Raising a lower bound one operator at a time: one N–H σ bond and one N–N π bond of hydrazoic acid with its N2–N1–H angle at 75°

Hydrazoic acid (HN₃, SMILES N=[N+]=[N-], with its heavy atoms numbered from the left), with its N2–N1–H angle set to 75°. Bond lengths in Å: N2–N3 1.12; N1–H 1.00. We keep 4 electrons in 4 localized RHF/6-31G orbitals, and freeze the other 18. Filled in the mean field: 1 = σ(N1–H), 2 = π(N2–N3). Empty: 3 = π*(N2–N3), 4 = σ*(N1–H).

Let a_p and b_p remove an up and a down electron from orbital p, and E_pq = a_p†a_q + b_p†b_q. Then H = Σ h_pq E_pq + ½ Σ (pq|rs) (E_pq E_rs − δ_qr E_ps) is defined by these rounded integrals, with h_pq = h_qp and (pq|rs) = (qp|rs) = (rs|pq). Any others are set to zero. That can drop small repulsion integrals, apart from their mean field, which we add to h. With that and the rounding, this H is only a model of the active space. Energies are in millihartree.
h11 = −2108, h22 = −1901, h33 = −1377, h44 = −1230, h12 = 185, h13 = −26, h14 = −30, h23 = −184, h24 = 12, h34 = 7
(11|11) = 687, (11|22) = 322, (11|33) = 340, (11|44) = 638, (22|22) = 574, (22|33) = 550, (22|44) = 308, (33|33) = 565, (33|44) = 319, (44|44) = 645
(12|12) = 16, (13|13) = 44, (14|14) = 165, (23|23) = 162, (24|24) = 6, (34|34) = 17
(11|12) = −41, (11|13) = 94, (11|14) = 15, (11|23) = 62, (11|24) = 2, (11|34) = 32, (22|12) = 3, (22|13) = −56, (22|14) = 9, (22|23) = 45, (22|24) = −13, (22|34) = −27, (33|12) = 12, (33|13) = −52, (33|14) = 28, (33|24) = −10, (33|34) = −20, (44|12) = −42, (44|13) = 85, (44|14) = −27, (44|23) = 68, (44|24) = 6, (44|34) = 26
(12|13) = −15, (12|14) = 4, (12|23) = −43, (12|24) = 3, (12|34) = −4, (13|14) = 17, (13|23) = 25, (13|34) = 19, (14|24) = −14, (14|34) = 37, (23|24) = −18

E₀ is the lowest energy of this finite-basis H for N↑ = 2 up and N↓ = 2 down electrons. Write u_p = a_p†a_p and d_p = b_p†b_p for the occupations. ⟨H⟩ is linear in the moments, the expectation values of normal-ordered products, which make up the reduced density matrices (RDMs). As H is real, we can take the state to be real, so that a product and its adjoint have the same moment. We also average every state over exchanging up and down, so that ⟨d1⟩ = ⟨u1⟩ and so on. Minimizing ⟨H⟩ over all values of the moments that meet a chosen set of necessary conditions is a semidefinite program, and gives a lower bound (the variational 2-RDM method, or bootstrap).

The N-representability conditions that we impose are:
- Sum rules: ⟨(N↑ − 2)X⟩ = ⟨(N↓ − 2)X⟩ = 0, where X is 1, a_p†a_q or b_p†b_q.
- Box bounds: a product of occupations has a moment between 0 and 1, and any other moment is within ±0.5.
- ⟨A†A⟩ ≥ 0 for each single operator A that is a product of one or two creators or annihilators.
- The square O†O has ⟨O†O⟩ ≥ 0 for every real combination O of the operators in a chosen basis, so that their moment matrix ⟨A†B⟩ is positive semidefinite. It has a block for each way of changing N↑ and N↓, up to exchanging them: a†a (with b†b and 1), a†b, aa, ba, a†a†, a†b†, a and a†. Complete blocks give the P (pair), Q (hole pair) and G (particle–hole) conditions.

This H is small enough to diagonalize, so we do that first. To make a trial state, we take the main kets of the exact lowest state, and optimize and round their amplitudes. This trial state, which we don't normalize, gives an upper bound. In its kets, pq creates the singlet pair a_p†b_q† + a_q†b_p†, and pp creates a_p†b_p†.
ψ = 200|11 22⟩ − 32|11 33⟩ − 19|22 44⟩ + 8|12 33⟩ − 6|22 33⟩ + 3|11 34⟩ + 3|33 44⟩ − 2|22 34⟩
Its energy is U ≈ −5547.410, and its correlation energy, counted from its first ket, is 46. The orbitals hold 1.98, 1.95, 0.06 and 0.02 electrons, each rounded separately. By the gap we mean U minus the lower bound, and by a gain or loss a rise or fall of the lower bound. We also solve with complete blocks beforehand, and use that bound and E₀ to judge our progress and decide when to stop.

We start with the operators that act only within orbitals {1, 4}:
Block a†a: 1, u1, a1†a4, a4†a1, u4, d1, b1†b4, b4†b1, d4
Block a†b: a1†b1, a1†b4, a4†b1, a4†b4
Block aa: a4a1
Block ba: b1a1, b4a1, b1a4, b4a4
Block a†a†: a1†a4†
Block a†b†: a1†b1†, a1†b4†, a4†b1†, a4†b4†
Block a: a1, a4
Block a†: a1†, a4†
The bound is then −8459.

At each step we look for single operators or small groups that would rule out the current minimizer, and shortlist them, mainly by cheap estimates that use ψ. We try each candidate by solving again, and keep the one that raises the bound most per operator. Those that we show or work through are picked afterwards: the winner, and a sample that favours large gains and violations. Choices are made before rounding, and ties or very near ties are broken arbitrarily. Gains, losses and computed bounds follow from the rounded gaps, so a very small gain or loss shows as zero. Moments, matrix entries, weights and other diagnostics are each rounded from unrounded values, so they can disagree in the last digits, or show as zero when small. Numbers are computed in floating point unless they are called proved. Proved bounds are rounded outwards, and the windows between them come from the printed numbers, as do percentages. By the minimizer we mean the optimal moments, taken near their analytic centre if they aren't unique.

The dual solution is a certificate: it writes ⟨H⟩ as the bound plus nonnegative terms, such as weighted squares. A term's slack is its value in ψ, so the slacks add up to the gap and show where the bound, or ψ, falls short. In a tight certificate, an operator's square can therefore have a large weight only if the operator nearly annihilates ψ. A certificate's split into squares isn't unique, so squares that we quote in different places can come from different splits.

Step 1. The gap is 2912. We try 51 candidates, and show 7.
(a) The minimizer has ⟨u1a3†a4⟩ = −0.5 (0.00 in ψ; coefficient 60 in ⟨H⟩, counting every term with this moment), ⟨u3⟩ = 0, ⟨u4⟩ = 0.01, ⟨u1u3⟩ = 0, ⟨u1u4⟩ = 0 and ⟨a3†a4⟩ = 0. For O = a1†a3 − a1†a4,
⟨O†O⟩ = [⟨u3⟩ − ⟨u1u3⟩] + [⟨u4⟩ − ⟨u1u4⟩] − 2[⟨a3†a4⟩ − ⟨u1a3†a4⟩] = 0.00 + 0.01 − 1.00 = −0.99, against 0.01 in ψ.
Adding a1†a3 would constrain ⟨d1a1†a3⟩, ⟨d4a1†a3⟩, ⟨u4a1†a3⟩, ⟨a1†b3†b1a4⟩ and 2 more, whose box-bound terms have slack 177 + 159 + 66 + 34 + 60 = 496. It gains 803.
(b) The minimizer has ⟨d4a1†a2⟩ = 0.5 (0.00 in ψ; coefficient −168 in ⟨H⟩), ⟨a1†a2⟩ = −0.5 (−0.01 in ψ; coefficient 740 in ⟨H⟩), ⟨u1⟩ = 0.99, ⟨u2⟩ = 1, ⟨u1d4⟩ = 0 and ⟨u2d4⟩ = 0.01. For O = a1†b4† − a2†b4†,
⟨O†O⟩ = [1 − ⟨u1⟩ − ⟨u4⟩ + ⟨u1d4⟩] + [1 − ⟨u2⟩ − ⟨u4⟩ + ⟨u2d4⟩] − 2[⟨d4a1†a2⟩ − ⟨a1†a2⟩] = 0.00 + 0.00 − 2.00 = −2.00, against 0.01 in ψ.
Adding a2†b4† would constrain ⟨a1†a2⟩, ⟨a1†b4†b2a4⟩, ⟨d4a2†a4⟩ and ⟨a1†b1†b4a2⟩, whose box-bound terms have slack 146 + 28 + 18 + 8 = 200. It gains 71.
Gains from other candidates: a2†a3 → 106; a3†a1 → 691; b3†b1 → 691; a1†b3 → 476; a3†b1† → 469.
We keep a1†a3, which moves an electron from π*(N2–N3) to σ(N1–H). Since a1†a3 puts an electron into the nearly full σ(N1–H), it nearly annihilates ψ, and its square averages to only 0.0027 there. The new certificate has a1†a3 in the square of a1†a3 + 0.29 d1 + 0.03 b1†b4 − 0.39 + …, with weight 1022, and its cross terms with a1†a3 supply all of the coefficient 68 of ⟨a1†b3†b1a4⟩ in ⟨H⟩.

Step 2. The gap is 2109. We try 52 candidates, and show 8.
Slack in each block or other part of the certificate, leaving out any that rounds to zero: box bounds 2084, single operators 20, a†a 4, a†b† 1.
(a) The minimizer has ⟨a1†b4†b3a4⟩ = −0.5 (0.00 in ψ; coefficient 148 in ⟨H⟩), ⟨u4⟩ = 0.01, ⟨u1u4⟩ = 0 and ⟨u3u4⟩ = 0.00. For O = a3†a4 + b1†b4,
⟨O†O⟩ = [⟨u4⟩ − ⟨u3u4⟩] + [⟨u4⟩ − ⟨u1u4⟩] + 2⟨a1†b4†b3a4⟩ = 0.01 + 0.01 − 1.00 = −0.98, against 0.02 in ψ.
Adding a3†a4 would constrain ⟨d1a3†a4⟩, ⟨d4a3†a4⟩, ⟨a1†b4†b3a4⟩ and ⟨a1†b3†b4a4⟩, whose box-bound terms have slack 86 + 74 + 74 + 74 = 308. It gains 333.
(b) The minimizer has ⟨a1†b3†b1a3⟩ = −0.5 (0.00 in ψ; coefficient 88 in ⟨H⟩), ⟨u3⟩ = 0.00 and ⟨u1u3⟩ = 0. For O = a1†a3 + b1†b3,
⟨O†O⟩ = 2[⟨u3⟩ − ⟨u1u3⟩] + 2⟨a1†b3†b1a3⟩ = 0.00 − 1.00 = −1.00, against 0.01 in ψ.
Adding b1†b3 would constrain ⟨a1†b3†b1a3⟩, whose box-bound term has slack 44. It gains 44.
(c) The minimizer has ⟨a1†b1†b3a2⟩ = 0.5 (0.00 in ψ; coefficient −60 in ⟨H⟩), ⟨u1⟩ = 0.99 and ⟨u1u2⟩ = 0.99. For O = a1†a3 − b2†b1,
⟨O†O⟩ = [⟨u3⟩ − ⟨u1u3⟩] + [⟨u1⟩ − ⟨u1u2⟩] − 2⟨a1†b1†b3a2⟩ = 0.00 + 0.00 − 1.00 = −1.00, against 0.03 in ψ.
Adding b2†b1 would constrain ⟨a1†a2⟩, ⟨a1†b1†b3a2⟩, ⟨a1†b2†b1a4⟩, ⟨a1†b1†b4a2⟩ and ⟨u1a2†a4⟩, whose box-bound terms have slack 146 + 30 + 8 + 8 + 8 = 200. It gains 419.
Gains from other candidates: u2, b2†b3 and b4†b3 → 702; a1†b3 → 110; b1a3 → 160; a2†b4† → 69; a4†b2† → 69.
We keep b2†b1, which moves an electron from σ(N1–H) to π(N2–N3). Since b2†b1 puts an electron into the nearly full π(N2–N3), it nearly annihilates ψ, and its square averages to only 0.027 there. The new certificate has b2†b1 in the square of b2†b1 − 0.27 d1 − 0.09 u4 + 0.36 + …, with weight 998, and its cross terms with b2†b1 supply 712 of the coefficient 740 of ⟨a1†a2⟩ in ⟨H⟩.

Step 3. The gap is 1690. We try 51 candidates, and show 8.
(a) The minimizer has ⟨a1†b4†b3a2⟩ = 0.5 (0.00 in ψ; coefficient −16 in ⟨H⟩), ⟨u1⟩ = 0.99, ⟨u3⟩ = 0.00, ⟨u1u2⟩ = 0.99 and ⟨u3u4⟩ = 0.00. For O = a4†a3 − b2†b1,
⟨O†O⟩ = [⟨u3⟩ − ⟨u3u4⟩] + [⟨u1⟩ − ⟨u1u2⟩] − 2⟨a1†b4†b3a2⟩ = 0.00 + 0.00 − 1.00 = −1.00, against 0.05 in ψ.
Adding a4†a3 would constrain ⟨d1a3†a4⟩, ⟨d4a3†a4⟩, ⟨a1†b4†b3a4⟩, ⟨a1†b3†b4a4⟩ and 2 more, whose box-bound terms have slack 86 + 74 + 74 + 74 + 14 = 322. It gains 357.
(b) The minimizer has ⟨a1†a4†a3a2⟩ = 0.5 (0.00 in ψ; coefficient −16 in ⟨H⟩). For O = b2†b1 − b4†b3,
⟨O†O⟩ = [⟨u1⟩ − ⟨u1u2⟩] + [⟨u3⟩ − ⟨u3u4⟩] − 2⟨a1†a4†a3a2⟩ = 0.00 + 0.00 − 1.00 = −1.00, against 0.05 in ψ.
Adding b4†b3 would constrain ⟨d1a3†a4⟩, ⟨d4a3†a4⟩, ⟨a1†b4†b3a4⟩, ⟨a1†b3†b4a4⟩ and 2 more, whose box-bound terms have slack 86 + 74 + 74 + 74 + 46 = 354. It gains 389.
Gains from other candidates: a3†a4 → 339; b3†b2 → 145; b3†b4 → 377; a1†b3 → 110; b4a2 → 42; b1a3 → 160.
We keep b4†b3, which moves an electron from π*(N2–N3) to σ*(N1–H). The new certificate has b4†b3 in the square of b1†b4 + 0.69 b4†b3 + 0.11 a1†a4 − 0.38 + …, with weight 944, and its cross terms with b4†b3 supply all of the coefficient 148 of ⟨a1†b3†b4a4⟩ in ⟨H⟩.

In tables, O combines the new operators, and perhaps some already in the basis, so that its square has a negative average at the minimizer.

Step 4. The gap is 1301. We try 53 candidates, and show 7.
The off-diagonal moments that lower the minimizer's energy most, relative to ψ, are ⟨a2†b3†b2a3⟩ = −0.5 (0.00 in ψ; coefficient 324 in ⟨H⟩), ⟨u1a2†a3⟩ = −0.5 (0.00 in ψ; coefficient 308 in ⟨H⟩) and ⟨d4a2†a3⟩ = −0.5 (0.00 in ψ; coefficient 272 in ⟨H⟩).
The minimizer has ⟨a1†b4†b3a3⟩ = −0.5 (0.00 in ψ; coefficient 76 in ⟨H⟩), ⟨u1d4⟩ = 0.00 and ⟨u3d3⟩ = 0. For O = b4a1 + b3a3,
⟨O†O⟩ = ⟨u1d4⟩ + ⟨u3d3⟩ + 2⟨a1†b4†b3a3⟩ = 0.00 + 0.00 − 1.00 = −1.00, against 0.03 in ψ.
Adding b3a3 would constrain ⟨a1†b1†b3a3⟩, ⟨a1†b4†b3a3⟩ and ⟨a3†b3†b4a4⟩, whose box-bound terms have slack 41 + 38 + 17 = 96. It gains 89.
Other candidates:
add | O | ⟨O†O⟩ | in ψ | gain
a2†a3 | a2†a3 − b2†b1 | −1.0 | 0.05 | 192
a3†a2 | u4 − d4 − 0.7 a3†a2 | −0.91 | 0.48 | 166
u3 | u3 + b2†b1 | −1.0 | 0.04 | 76
d2 | d2 − 0.9 a1†a3 − 0.9 b1†b4 − 0.6 | −1.6 | 0.17 | 52
a3†b3 | a3†b3 − a4†b4 | −1.0 | <0.01 | 60
a3†b3† | a1†b4† + a4†b1† + 0.7 a3†b3† | −0.91 | 0.48 | 76
We keep a2†a3, which moves an electron from π*(N2–N3) to π(N2–N3). The new certificate has a2†a3 in the square of b2†b1 − 0.97 a2†a3 + 0.57 a1†a3 + 0.86 + …, with weight 88, and its cross terms with a2†a3 supply all of the coefficient −172 of ⟨a1†b2†b3a2⟩ in ⟨H⟩.

Step 5. The gap is 1109. We try 51 candidates, and show 12.
(a) The minimizer has ⟨a2†b3†b2a4⟩ = 0.5 (0.00 in ψ; coefficient −72 in ⟨H⟩), ⟨u3⟩ = 0.01, ⟨u4⟩ = 0.01, ⟨u2u3⟩ = 0.00 and ⟨u2u4⟩ = 0.01. For O = a2†a3 − b2†b4,
⟨O†O⟩ = [⟨u3⟩ − ⟨u2u3⟩] + [⟨u4⟩ − ⟨u2u4⟩] − 2⟨a2†b3†b2a4⟩ = 0.01 + 0.00 − 1.00 = −0.99, against 0.03 in ψ.
Adding b2†b4 would constrain ⟨a2†b3†b2a4⟩, ⟨a1†b4†b2a4⟩, ⟨a1†b2†b4a4⟩, ⟨d4a2†a4⟩ and ⟨d1a2†a4⟩, whose box-bound terms have slack 36 + 28 + 28 + 14 + 6 = 112. It gains 156.
(b) The minimizer has ⟨a1†b4†b2a2⟩ = −0.5 (0.00 in ψ; coefficient 12 in ⟨H⟩), ⟨d4a2†a4⟩ = −0.5 (0.00 in ψ; coefficient 24 in ⟨H⟩), ⟨u1⟩ = 0.99, ⟨u2⟩ = 1.00, ⟨u1u2⟩ = 0.98 and ⟨u4a1†a2⟩ = −0.01. For O = b2†b1 + d4 + 0.7 a4†a2,
⟨O†O⟩ = [⟨u1⟩ − ⟨u1u2⟩] + ⟨u4⟩ + 0.49[⟨u2⟩ − ⟨u2u4⟩] + 2⟨u4a1†a2⟩ + 1.4⟨a1†b4†b2a2⟩ + 1.4⟨d4a2†a4⟩ = 0.01 + 0.01 + 0.49 − 0.02 − 0.70 − 0.70 = −0.91, against 0.51 in ψ.
Adding a4†a2 would constrain ⟨a1†b4†b2a4⟩, ⟨a1†b2†b4a4⟩, ⟨d4a2†a4⟩, ⟨d1a2†a4⟩ and ⟨a1†b4†b2a2⟩, whose box-bound terms have slack 28 + 28 + 14 + 6 + 6 = 82. It gains 87.
Gains from other candidates: u3 → 75; b1†b2 → 115; b2†b3 → 210; d3 → 140; a2†b3 → 37; a2†b4 → 40; a3†b3 → 60; b2a3 → 8; b3a3 → 87; a3†b3† → 75.
We keep b2†b3, which moves an electron from π*(N2–N3) to π(N2–N3). The new certificate has b2†b3 in the square of b2†b3 + 0.93 a2†a3 − 0.48 b2†b1 − 0.47 + …, with weight 175, and its cross terms with b2†b3 supply all of the coefficient 324 of ⟨a2†b3†b2a3⟩ in ⟨H⟩.

Step 6. The gap is 899. We try 51 candidates, and show 6.
Terms with most slack, taking at most one from each block: 324(0.5 + ⟨a2†b2†b3a3⟩) has 112; 175(0.5 − ⟨d3a2†a3⟩) has 88; 172(0.5 − ⟨a1†b3†b2a2⟩) has 86.
Off the diagonal, the energy is lowered most by ⟨d2a1†a3⟩ = 0.5 (0.00 in ψ; coefficient −224 in ⟨H⟩), ⟨a2†b2†b3a3⟩ = −0.5 (−0.16 in ψ; coefficient 324 in ⟨H⟩), ⟨d2a2†a3⟩ = −0.5 (0.00 in ψ; coefficient 180 in ⟨H⟩) and ⟨a1†b3†b2a2⟩ = 0.5 (0.00 in ψ; coefficient −172 in ⟨H⟩).
The minimizer has ⟨a1†b3†b2a2⟩ = 0.5 (0.00 in ψ; coefficient −172 in ⟨H⟩), ⟨a2†b2†b3a3⟩ = −0.5 (−0.16 in ψ; coefficient 324 in ⟨H⟩), ⟨u1⟩ = 0.98, ⟨u2⟩ = 0.99, ⟨u3⟩ = 0.02, ⟨u1u2⟩ = 0.97, ⟨u2u3⟩ = 0.01, ⟨a1†a3⟩ = 0.00 and ⟨u2a1†a3⟩ = 0.00. For O = b2†b1 − b2†b3 − 0.7 a3†a2,
⟨O†O⟩ = [⟨u1⟩ − ⟨u1u2⟩] + [⟨u3⟩ − ⟨u2u3⟩] + 0.49[⟨u2⟩ − ⟨u2u3⟩] − 2[⟨a1†a3⟩ − ⟨u2a1†a3⟩] − 1.4⟨a1†b3†b2a2⟩ + 1.4⟨a2†b2†b3a3⟩ = 0.01 + 0.01 + 0.48 + 0.00 − 0.70 − 0.70 = −0.90, against 0.31 in ψ.
Adding a3†a2 would constrain ⟨a2†b2†b3a3⟩ and ⟨a1†b3†b2a2⟩, whose box-bound terms have slack 112 + 86 = 198. It gains 191.
Other candidates:
add | O | ⟨O†O⟩ | in ψ | gain
a2†a1 | a2†a1 + b2†b1 | −1.0 | 0.06 | 25
a2†a1, a2†a4, b2†b4 | a2†a1 + a2†a4 + b2†b1 + b2†b4 | −6.0 | 0.06 | 193
u3 | u3 + 0.7 b1†b4 − 0.7 b2†b3 | −1.4 | 0.05 | 166
b3†b2 | a1†a3 + 0.4 b3†b2 | −0.24 | 0.13 | 158
a3†b3 | a3†b3 − a4†b4 | −1.0 | <0.01 | 60
We keep a3†a2, which moves an electron from π(N2–N3) to π*(N2–N3). To see why b2†b3 and a3†a2 go together, note that b2†b3|11 33⟩ = a3†a2|11 22⟩. These kets have amplitudes −32 and 200 in ψ, so they cancel in b2†b3 + 0.16 a3†a2. Its square averages to 0.0018 in ψ, against 0.027 for b2†b3 alone. The new certificate has a3†a2 in the square of b2†b3 − 0.53 b2†b1 + 0.36 d1 + 0.3 a3†a2 + …, with weight 536, and its cross terms with a3†a2 supply all of the coefficient 324 of ⟨a2†b2†b3a3⟩ in ⟨H⟩.

Step 7. The gap is 708. We try 50 candidates, and show 8.
The minimizer has ⟨a1†b2†b1a3⟩ = 0.5 (0.00 in ψ; coefficient −60 in ⟨H⟩), ⟨u2⟩ = 0.93, ⟨u3⟩ = 0.08, ⟨u1u2⟩ = 0.91 and ⟨u1u3⟩ = 0.07. For O = a1†a3 − b1†b2,
⟨O†O⟩ = [⟨u3⟩ − ⟨u1u3⟩] + [⟨u2⟩ − ⟨u1u2⟩] − 2⟨a1†b2†b1a3⟩ = 0.01 + 0.02 − 1.00 = −0.97, against 0.01 in ψ.
Adding b1†b2 would constrain ⟨a1†b2†b1a3⟩, whose box-bound term has slack 30. It gains 41.
Other candidates:
add | O | ⟨O†O⟩ | in ψ | gain
a1†a2 | a1†a2 + 0.9 b2†b1 | −0.83 | 0.041 | 32
u2 | u2 − 0.9 a1†a4 − 0.9 b1†b4 − 0.6 d1 | −1.6 | 0.19 | 164
a2†a4 | a2†a4 − b1†b4 | −1.0 | 0.01 | 157
u3 | u3 + 0.7 a1†a4 + 0.7 b1†b4 | −1.3 | 0.04 | 164
b1†b3 | a1†a3 + b1†b3 | −1.0 | 0.01 | 96
b2†b4 | a1†a4 − b2†b4 | −1.0 | 0.01 | 194
a3†b3† | a1†b4† + a4†b1† + 0.8 a3†b3† | −1.0 | 0.63 | 74
We keep b2†b4, which moves an electron from σ*(N1–H) to π(N2–N3).

Step 8. The gap is 514. We try 51 candidates.
Slack by part: box bounds 480, single operators 2, a†a 31, a†b† 1.
Terms with most slack: 156(0.5 − ⟨d3a2†a3⟩) has 78; 100(0.5 + ⟨a1†b2†b3a3⟩) has 46.
Off the diagonal, the energy is lowered most by ⟨d2a1†a3⟩ = 0.5 (0.00 in ψ; coefficient −224 in ⟨H⟩), ⟨d2a2†a3⟩ = −0.5 (0.00 in ψ; coefficient 180 in ⟨H⟩), ⟨d3a1†a4⟩ = −0.5 (0.00 in ψ; coefficient 112 in ⟨H⟩) and ⟨d2a3†a4⟩ = 0.5 (0.00 in ψ; coefficient −108 in ⟨H⟩).
As a check, we then solve for each operator not yet in block a†a, with these gains: a1†a2 → 35; a2†a1 → 31; u2 → 163; a2†a4 → 12; a3†a1 → 110; u3 → 163; a3†a4 → 41; a4†a2 → 13; a4†a3 → 27; b1†b2 → 38; b1†b3 → 90; d2 → 134; b3†b1 → 68; b3†b2 → 46; d3 → 134; b3†b4 → 56; b4†b2 → 0.
And for each not yet in block a†b: a1†b2 → 0; a1†b3 → 10; a2†b1 → 0; a2†b2 → 27; a2†b3 → 38; a2†b4 → 1; a3†b1 → 9; a3†b2 → 25; a3†b3 → 58; a3†b4 → 0; a4†b2 → 0; a4†b3 → 0.
And for each not yet in block ba: b2a1 → 0; b3a1 → 0; b1a2 → 0; b2a2 → 12; b3a2 → 8; b4a2 → 0; b1a3 → 0; b2a3 → 8; b3a3 → 76; b4a3 → 11; b2a4 → 0; b3a4 → 11.
The best of these is also the best of our candidates. We keep u2, which counts the up electrons in π(N2–N3). Note that u2|11 22⟩ = u1|11 22⟩. So this ket of ψ is annihilated by u2 − u1. Its square averages to 0.038 in ψ, against 1.0 for u2 alone. The new certificate has u2 in the square of b2†b3 − 0.42 b1†b4 + 0.4 u2 − 0.37 u1 + …, with weight 225, and its cross terms with u2 supply all of the coefficient 180 of ⟨d2a2†a3⟩ in ⟨H⟩.

Step 9. The gap is 351. We try 51 candidates, and show 10.
Off the diagonal, the energy is lowered most by ⟨d2a1†a3⟩ = 0.5 (0.00 in ψ; coefficient −224 in ⟨H⟩), ⟨a1†b2†b3a3⟩ = −0.5 (−0.04 in ψ; coefficient 100 in ⟨H⟩), ⟨a1†b3†b1a3⟩ = −0.5 (0.00 in ψ; coefficient 88 in ⟨H⟩) and ⟨a1†b1†b3a3⟩ = −0.5 (−0.03 in ψ; coefficient 88 in ⟨H⟩).
add | O | ⟨O†O⟩ | in ψ | gain
a3†a1 | b2†b1 − b4†b3 − 0.8 a3†a1 | −0.90 | 0.67 | 110
a3†a4 | a3†a4 − 0.9 b2†b1 | −0.84 | 0.031 | 44
b1†b3 | a1†a3 + b1†b3 | −1.0 | 0.01 | 100
b3†b2 | a1†a3 + 0.4 b3†b2 | −0.24 | 0.13 | 47
b3†b4 | a1†a3 + b3†b4 | −1.0 | 0.01 | 57
a3†b3 | a4†b4 − 0.9 a3†b3 | −0.83 | 0.001 | 58
b2a3 | b1a4 − 0.9 b2a3 | −0.83 | 0.001 | 8
b3a3 | b3a3 + b4a4 | −1.0 | 0.04 | 76
a2†b2† | a1†b1† + a2†b2† | −1.0 | 0.04 | 27
a3†b3† | a1†b4† + a4†b1† + 0.8 a3†b3† | −1.0 | 0.63 | 75
We keep a3†a1, which moves an electron from σ(N1–H) to π*(N2–N3).

Step 10. The gap is 241.0. We try 51 candidates, and show 6.
Terms with most slack: 88(0.5 + ⟨a1†b3†b1a3⟩) has 44; 88(0.5 + ⟨a1†b1†b3a3⟩) has 41.
Off the diagonal, the energy is lowered most by ⟨d2a1†a3⟩ = 0.48 (0.00 in ψ; coefficient −224 in ⟨H⟩), ⟨a1†b3†b1a3⟩ = −0.5 (0.00 in ψ; coefficient 88 in ⟨H⟩) and ⟨a1†b1†b3a3⟩ = −0.5 (−0.03 in ψ; coefficient 88 in ⟨H⟩).
add | O | ⟨O†O⟩ | in ψ | gain
a4†a2 | b2†b4 + 0.4 a4†a2 | −0.25 | 0.15 | 12.5
b1†b3 | a1†a3 + b1†b3 | −1.0 | 0.01 | 95.5
a2†b2 | a2†b2 − 0.8 a4†b4 − 0.7 a1†b4 | −1.4 | 0.01 | 27.3
b3a3 | b3a3 + b4a4 | −1.0 | 0.04 | 43.6
b4a3 | b4a3 + b1a4 | −0.40 | 0.001 | 10.1
a3†b3† | a1†b1† + 0.5 a3†b3† | −0.29 | 0.22 | 44.4
We keep b1†b3, which moves an electron from π*(N2–N3) to σ(N1–H).

Step 11. The gap is 145.5. We try 51 candidates, and show 11.
Slack by part: box bounds 107, single operators 2, a†a 36, a†b 1.
(a) The minimizer has ⟨a3†b4†b3a4⟩ = −0.5 (0.00 in ψ; coefficient 34 in ⟨H⟩), ⟨u3⟩ = 0.09, ⟨u4⟩ = 0.00, ⟨u3d3⟩ = 0 and ⟨u4d4⟩ = 0.00. For O = a4†b4 − 0.9 a3†b3,
⟨O†O⟩ = [⟨u4⟩ − ⟨u4d4⟩] + 0.81[⟨u3⟩ − ⟨u3d3⟩] + 1.8⟨a3†b4†b3a4⟩ = 0.00 + 0.07 − 0.90 = −0.83, against 0.001 in ψ.
Adding a3†b3 would constrain ⟨a3†b4†b3a4⟩, whose box-bound term has slack 17. It gains 16.8.
(b) The minimizer has ⟨a1†b3†b4a2⟩ = 0.5 (0.00 in ψ; coefficient −16 in ⟨H⟩), ⟨u1⟩ = 0.99, ⟨u1u2⟩ = 0.91 and ⟨u3u4⟩ = 0.00. For O = a3†a4 − 0.9 b2†b1,
⟨O†O⟩ = [⟨u4⟩ − ⟨u3u4⟩] + 0.81[⟨u1⟩ − ⟨u1u2⟩] − 1.8⟨a1†b3†b4a2⟩ = 0.00 + 0.06 − 0.90 = −0.84, against 0.031 in ψ.
Adding a3†a4 would constrain ⟨a3†b3†b4a4⟩ and ⟨a1†b3†b4a2⟩, whose box-bound terms have slack 17 + 8 = 25. It gains 46.8.
(c) The minimizer has ⟨a3†b3†b4a4⟩ = −0.5 (0.00 in ψ; coefficient 34 in ⟨H⟩). For O = b3a3 + b4a4,
⟨O†O⟩ = ⟨u3d3⟩ + ⟨u4d4⟩ + 2⟨a3†b3†b4a4⟩ = 0.00 + 0.00 − 1.00 = −1.00, against 0.04 in ψ.
Adding b3a3 would constrain ⟨a3†b3†b4a4⟩, whose box-bound term has slack 17. It gains 21.7.
Gains from other candidates: a1†a2 → 35.2; a2†a1 → 30.6; a4†a3 → 25.7; b3†b4 → 22.8; a1†b3 → 14.0; a2†b2 → 27.3; a2†b4 → 0.9; a2†b2† → 27.2.
We keep a3†a4, which moves an electron from σ*(N1–H) to π*(N2–N3).

Step 12. The gap is 98.7. We try 49 candidates, and show 8.
Off the diagonal, the energy is lowered most by ⟨a3†b4†b3a4⟩ = −0.5 (0.00 in ψ; coefficient 34 in ⟨H⟩), ⟨a1†b1†b2a2⟩ = −0.5 (0.00 in ψ; coefficient 32 in ⟨H⟩) and ⟨a1†b2†b1a2⟩ = −0.5 (0.00 in ψ; coefficient 32 in ⟨H⟩).
add | O | ⟨O†O⟩ | in ψ | gain
a2†a1 | a2†a1 + b2†b4 | −1.0 | 0.03 | 30.2
a2†a4 | a2†a4 + b2†b4 | −1.0 | <0.01 | 12.0
a4†a3 | a4†a3 − b2†b1 | −0.92 | 0.054 | 25.8
b1†b2 | a3†a4 − b1†b2 | −1.0 | 0.02 | 11.3
a2†b2 | a2†b2 − 0.7 a1†b1 − 0.7 a4†b4 | −1.4 | <0.01 | 27.6
b2a2 | b4a1 + b1a4 + 0.8 b2a2 | −1.0 | 0.62 | 12.1
a2†b2† | a1†b4† + a2†b2† | −1.0 | 0.03 | 27.3
a3†b2† | a3†b2† − a4†b1† | −1.0 | <0.01 | 7.8
We keep a2†a1, which moves an electron from σ(N1–H) to π(N2–N3).

Step 13. The gap is 68.5. We try 50 candidates, and show 9.
(a) The minimizer has ⟨a1†b4†b2a2⟩ = −0.5 (0.00 in ψ; coefficient 12 in ⟨H⟩), ⟨u2⟩ = 0.95, ⟨u4⟩ = 0.01, ⟨u1u2⟩ = 0.95 and ⟨u2u4⟩ = 0.00. For O = a1†a2 + b2†b4,
⟨O†O⟩ = [⟨u2⟩ − ⟨u1u2⟩] + [⟨u4⟩ − ⟨u2u4⟩] + 2⟨a1†b4†b2a2⟩ = 0.00 + 0.01 − 1.00 = −0.99, against 0.01 in ψ.
Adding a1†a2 would constrain ⟨a1†b1†b2a2⟩ and ⟨a1†b4†b2a2⟩, whose box-bound terms have slack 16 + 6 = 22. It gains 27.6.
(b) The minimizer has ⟨u1⟩ = 0.99, ⟨u1d4⟩ = 0.00 and ⟨u2d2⟩ = 0.91. For O = a1†b4† + a2†b2†,
⟨O†O⟩ = [1 − ⟨u1⟩ − ⟨u4⟩ + ⟨u1d4⟩] + [1 − 2⟨u2⟩ + ⟨u2d2⟩] + 2⟨a1†b4†b2a2⟩ = 0.00 + 0.01 − 1.00 = −0.99, against 0.03 in ψ.
Adding a2†b2† would constrain ⟨a1†b1†b2a2⟩, ⟨a1†b4†b2a2⟩ and ⟨a2†b2†b4a4⟩, whose box-bound terms have slack 16 + 6 + 6 = 28. It gains 27.4.
Gains from other candidates: a2†a4, b1†b2 and b4†b2 → 37.7; b3†b4 → 17.9; b4†b2 → 4.7; a2†b4 → 0.2; a3†b3 → 17.0; b2a2 → 12.1; a1†b2† → 0.3.
We keep a1†a2, which moves an electron from π(N2–N3) to σ(N1–H). The new certificate has a1†a2 in the square of b2†b3 − 0.74 a3†a4 − 0.66 a1†a4 − 0.58 a1†a2 + …, with weight 121.

Step 14. The gap is 40.9. We try 50 candidates, and show 7.
Terms with most slack: 34(0.5 + ⟨a3†b4†b3a4⟩) has 17; 12(0.5 + ⟨a2†b4†b2a4⟩) has 6.
Off the diagonal, the energy is lowered most by ⟨a3†b4†b3a4⟩ = −0.5 (0.00 in ψ; coefficient 34 in ⟨H⟩), ⟨a2†b2†b3a3⟩ = −0.178 (−0.155 in ψ; coefficient 324 in ⟨H⟩) and ⟨a1†b1†b3a3⟩ = −0.11 (−0.03 in ψ; coefficient 88 in ⟨H⟩).
add | O | ⟨O†O⟩ | in ψ | gain
a2†a4 | a2†a4 + b2†b4 | −1.0 | <0.01 | 6.0
a4†a2 | b2†b4 + 0.4 a4†a2 | −0.23 | 0.15 | 6.6
d3 | a1†a2 + 0.8 a3†a4 − 0.6 u2 + 0.6 d3 + 0.54 d1 | −0.016 | 0.037 | 0.5
b3†b4 | a3†a4 + b3†b4 | −1.0 | 0.02 | 17.6
a3†b3 | a3†b3 − a4†b4 | −1.0 | <0.01 | 17.0
b4a2, b2a4 | b4a2 + b2a4 | −1.0 | 0.02 | 6.0
a2†b2† | a2†b2† + 0.4 a4†b4† | −0.24 | 0.18 | 5.5
We keep b3†b4, which moves an electron from σ*(N1–H) to π*(N2–N3).

Step 15. The gap is 23.33. We try 48 candidates, and show 7.
Terms with most slack: 12(0.5 + ⟨a2†b4†b2a4⟩) has 6; 12(0.5 + ⟨a2†b2†b4a4⟩) has 6; the square of d4 + 0.87 d1 + 0.67 b1†b3 − 1.15 + … with weight 574 has 4.0.
(a) The minimizer has ⟨a1†b1†b3a3⟩ = −0.10 (−0.03 in ψ; coefficient 88 in ⟨H⟩) and ⟨u1d1⟩ = 0.978 (0.987 in ψ). For A = a1†b1†, B = a3†b3† and C = a4†b4†,
⟨A†A⟩ = 1 − 2⟨u1⟩ + ⟨u1d1⟩ = 0.013
⟨A†B⟩ = ⟨a1†b1†b3a3⟩ = −0.104, ⟨B†B⟩ = 1 − 2⟨u3⟩ + ⟨u3d3⟩ = 0.93
⟨A†C⟩ = ⟨a1†b1†b4a4⟩ = −0.112, ⟨B†C⟩ = ⟨a3†b3†b4a4⟩ = 0.00, ⟨C†C⟩ = 1 − 2⟨u4⟩ + ⟨u4d4⟩ = 0.99
So O = A + 0.1B + 0.1C has ⟨O†O⟩ = −0.011, against 0.0051 in ψ.
Adding a3†b3† gains 2.63.
(b) The minimizer has ⟨a2†b2†b4a4⟩ = −0.5 (0.00 in ψ; coefficient 12 in ⟨H⟩), ⟨u2⟩ = 0.96, ⟨u4⟩ = 0.01 and ⟨u2u4⟩ = 0.00. For O = b2†b4 + 0.4 a4†a2,
⟨O†O⟩ = [⟨u4⟩ − ⟨u2u4⟩] + 0.16[⟨u2⟩ − ⟨u2u4⟩] + 0.8⟨a2†b2†b4a4⟩ = 0.01 + 0.15 − 0.40 = −0.24, against 0.15 in ψ.
Adding a4†a2 would constrain ⟨a2†b2†b4a4⟩, whose box-bound term has slack 6.0. It gains 6.75.
(c) The minimizer has ⟨a2†b4†b2a4⟩ = −0.5 (0.00 in ψ; coefficient 12 in ⟨H⟩), ⟨u2d2⟩ = 0.93 and ⟨u4d4⟩ = 0.01. For O = a2†b2 − a4†b4,
⟨O†O⟩ = [⟨u2⟩ − ⟨u2d2⟩] + [⟨u4⟩ − ⟨u4d4⟩] + 2⟨a2†b4†b2a4⟩ = 0.03 + 0.00 − 1.00 = −0.97, against less than 0.01 in ψ.
Adding a2†b2 would constrain ⟨a2†b4†b2a4⟩, whose box-bound term has slack 6.0. It gains 5.94.
Gains from other candidates: a2†a4 → 6.09; b2a2 → 5.84; a2†b2† → 5.56; a2†b4† and a4†b2† → 5.90.
We keep a4†a2, which moves an electron from π(N2–N3) to σ*(N1–H).

Step 16. The gap is 16.58. We try 36 candidates, and show 6.
Terms with most slack: 12(0.5 + ⟨a2†b4†b2a4⟩) has 6.0; the square of d4 + 0.87 d1 + 0.77 b1†b3 − 1.16 + … with weight 500 has 3.7.
Off the diagonal, the energy is lowered most by ⟨a2†b2†b3a3⟩ = −0.179 (−0.155 in ψ; coefficient 324 in ⟨H⟩), ⟨a1†b1†b3a3⟩ = −0.11 (−0.03 in ψ; coefficient 88 in ⟨H⟩) and ⟨a1†b1†b4a4⟩ = −0.114 (−0.094 in ψ; coefficient 330 in ⟨H⟩).
add | O | ⟨O†O⟩ | in ψ | gain
a2†a4 | a2†a4 + b2†b4 | −1.0 | <0.01 | 6.24
d3 | a1†a2 + 0.5 d3 − 0.4 u2 + 0.4 d1 | −0.010 | 0.021 | 0.47
a2†b2 | a2†b2 − a4†b4 | −1.0 | <0.01 | 5.96
b4a2, b2a4 | b4a2 + b2a4 | −1.0 | 0.02 | 6.00
b3a3 | b3a3 + 0.9 b4a4 + 0.2 b1a1 | −0.030 | 0.035 | 1.07
a2†b4†, a4†b2† | a2†b4† + a4†b2† | −1.0 | 0.05 | 5.95
We keep a2†a4, which moves an electron from σ*(N1–H) to π(N2–N3).

Steps 17 and 18, showing only what we keep:
step | gap | add | O | ⟨O†O⟩ | in ψ | gain
17 | 10.34 | a3†b3† | a1†b1† + 0.1 a3†b3† + 0.1 a4†b4† | −0.012 | 0.0051 | 3.06
18 | 7.28 | a2†b2† | a2†b2† + 0.2 a3†b3† | −0.033 | 0.0020 | 1.39

With 18 operators added, the bound is −5553.30 and the gap is 5.89. We stop here to keep the program small.

Gains from completing one block: a†a → 2.26; a†b → 2.68; aa → 0.20; ba → 2.17; a†a† → 0.20; a†b† → 2.68.
Completing every block, which gives all of P, Q and G, would leave a gap of 1.037. Adding the T1 and T2 conditions as well, ⟨O†O + OO†⟩ ≥ 0 for every cubic O, would leave 0.400.

To see which of the first 17 choices still matter, we take each out of the final basis in turn:
operators | gain when added | loss if removed now
a1†a3 | 803 | 47.7
b2†b1 | 419 | 34.0
b4†b3 | 389 | 20.70
a2†a3 | 192 | 161.0
b2†b3 | 210 | 277.4
a3†a2 | 191 | 25.6
b2†b4 | 194 | 12.63
u2 | 163 | 173.2
a3†a1 | 110 | 6.19
b1†b3 | 95.5 | 57.2
a3†a4 | 46.8 | 30.1
a2†a1 | 30.2 | 17.92
a1†a2 | 27.6 | 7.16
b3†b4 | 17.6 | 17.48
a4†a2 | 6.75 | 1.45
a2†a4 | 6.24 | 6.26
a3†b3† | 3.06 | 4.23

Call an orbital full if it holds over 1.5 electrons in ψ, empty if under 0.5, and otherwise half-full. This is what the bound loses when a whole class of operators is taken out of the basis, leaving aside the constant and any linear operators:
takes electrons from | puts them into | operators | loss
full | full | 7 | 1183
empty | full | 9 | 918
full | empty | 6 | 163.7
empty | empty | 6 | 1001
empty, full | – | 3 | 0.23
full, full | – | 1 | 0.24
empty, empty | – | 1 | 0.25
– | empty, full | 3 | 0.19
– | full, full | 2 | 4.45
– | empty, empty | 2 | 4.44

The sum-of-squares certificate for the conditions that we chose, rounded to rational numbers and verified in exact arithmetic, proves E₀ ≥ −5553.30. These are some of its main squares:
weight | operator | slack
854 | b2†b3 + 0.19 a2†a3 + 0.18 a3†a2 − 0.3 + … | 1.7
793 | d4 + 0.77 d1 + 0.42 u1 − 1.19 + … | 1.0
675 | b1†b4 − 0.25 b2†b4 − 0.23 u1 + 0.2 d1 + … | 0.4
431 | a1†b1† − 0.13 a1†b4† − 0.13 a4†b1† + 0.1 a4†b4† + … | 0.5
354 | u1 + 0.53 u4 − 0.44 d1 − 0.5 + … | 0.4
173 | a1†a4 + 0.37 a3†a4 + 0.29 a1†a3 + 0.29 + … | 0.8
Note that d1|11 22⟩ = |11 22⟩. So this ket of ψ is annihilated by d1 − 1. Its square averages to 0.011 in ψ, against 1.0 for d1 alone.

With the trial state, we have proved −5553.30 ≤ E₀ ≤ −5547.40, a window of 5.90, or 13% of ψ's correlation energy. Our earlier diagonalization gave E₀ ≈ −5547.81, so the lower bound is off by 5.49 and the upper by 0.41.